Frustrating spins 1/2 and 5/2 on a ring of 7 with third-neighbour bonds

Sites 1, 2, 3, 6, 7 have spin s = 1/2; sites 4, 5 have spin s = 5/2. H = Σ J Sᵢ·Sⱼ over 14 bonds:
J = 3 on 1–2, 1–7, 3–4, 5–6
J = 1 on 2–5, 4–7
J = x on 1–4, 1–5, 2–3, 2–6, 3–6, 3–7, 4–5, 6–7
As x rises from 0, bound the first point x* at which the ground state's total spin changes.

Bounds are rounded outwards (lower ones down, upper ones up), and the intercepts and slopes of the states' lines are rounded up. Percentages come from the printed bounds.

Write H = A + xB. For x ≤ 0, Lieb–Mattis applies to the sublattices {1,4,5} and {2,3,6,7}, of spins 1/2 + 2×5/2 = 11/2 and 4×1/2 = 2, so S = 7/2. Let E be the lowest energy with S = 7/2, and F that of the other 7 sectors. Certified diagonalization (<0.1 s) gives, at x = 0:
S | multiplets | energy ≥ | slope ⟨B⟩ ≤
1/2 | 20 | −15.172 | −6.415
3/2 | 30 | −15.459 | −3.203
5/2 | 32 | −15.725 | 1.578
7/2 | 31 | −15.975 | 7.906
9/2 | 26 | −12.459 | 6.540
11/2 | 16 | −6.774 | 7.386
13/2 | 6 | 2.359 | 9.340
The one sector left out has energy ≥ 11.499.

Split B into solvable pieces, with S(…) summing spins:
  0.5 S(2,7)·S(3,6) ≥ −0.5×1×(1 + 1) = −1
  0.5 S(1,4,5)² ≥ 0.5×(1/2)×(3/2) = 0.375
  0.25 S(2,3,6)² ≥ 0.25×(1/2)×(3/2) = 0.1875; likewise S(3,6,7)²
Pairs in several pieces get their full J: 2×0.5 = 1 on 2–3, 2–6, 3–6 (and pairs equivalent by symmetry). Subtract the squares' s(s+1) terms, 2×0.75 + 1×8.75 = 10.25. So B ≥ −1 + 0.375 + 2×0.1875 − 10.25 = −10.5. By Weyl, F ≥ −15.725 − 10.5x while E's state at x = 0 gives E ≤ −15.974 + 7.906x, so x* ≥ 0.249/18.406 ≥ 0.0135.

E and F are concave, so they lie above their chords and below their states' lines ⟨A⟩ + x⟨B⟩. The spin holds while one of E's lines is under F's chords, and has changed once one of F's lines is under E's chords. A coarse scan first finds the spin changed at x = 0.5, so start there.
x = 0.5: E ≥ −13.287 with line −12.456 − 1.659x, and F ≥ −18.603 (S = 1/2) with line −14.439 − 8.326x.
  −15.974 + 7.906x minus F's chord is −0.249 at 0 and 6.582 at 0.5, so x* ≥ 0.5×0.249/6.831 ≥ 0.018.
  S = 5/2's line from x = 0, −15.724 + 1.578x, minus E's chord is 0.251 at 0 and −1.648 at 0.5, so x* ≤ 0.5×0.251/1.899 ≤ 0.067.
x = 0.05: E ≥ −15.584 with line −15.969 + 7.722x, and F ≥ −15.651 (S = 5/2) with line −15.72 + 1.396x.
  −15.969 + 7.722x minus F's chord is −0.244 at 0 and 0.0681 at 0.05, so x* ≥ 0.05×0.244/0.3121 ≥ 0.03909.
  −15.72 + 1.396x minus E's chord is 0.255 at 0 and −0.0662 at 0.05, so x* ≤ 0.05×0.255/0.3212 ≤ 0.03970.
x = 0.0394: E ≥ −15.6659 with line −15.9717 + 7.7628x, and F ≥ −15.6654 (S = 5/2) with line −15.7218 + 1.4351x.
  [0, 0.0394] is safe: at worst, at 0.0394, −15.6658 < −15.6654.
  −15.9717 + 7.7628x minus F's chord is −0.00044568 at 0.0394 and 0.06744 at 0.05, so x* ≥ 0.0394 + 0.0106×0.00044568/0.06788568 ≥ 0.03946.
  −15.7218 + 1.4351x minus E's chord is 0.00064294 at 0.0394 and −0.066045 at 0.05, so x* ≤ 0.0394 + 0.0106×0.00064294/0.06668794 ≤ 0.03951.

So 0.03946 ≤ x* ≤ 0.03951. The width is 0.13% of the lower end, and Weyl's bound reached 34% of that end. To first order in x, S = 5/2 would cross at (−15.725 + 15.975)/(7.906 − 1.578) ≈ 0.0395. Classical spins start to cant near 0.0313. Further diagonalization finds a ground state with S = 5/2 at x = 0.0396; S = 1/2 at x = 0.5, 1, 1.5, 2, 3, 5 and 10.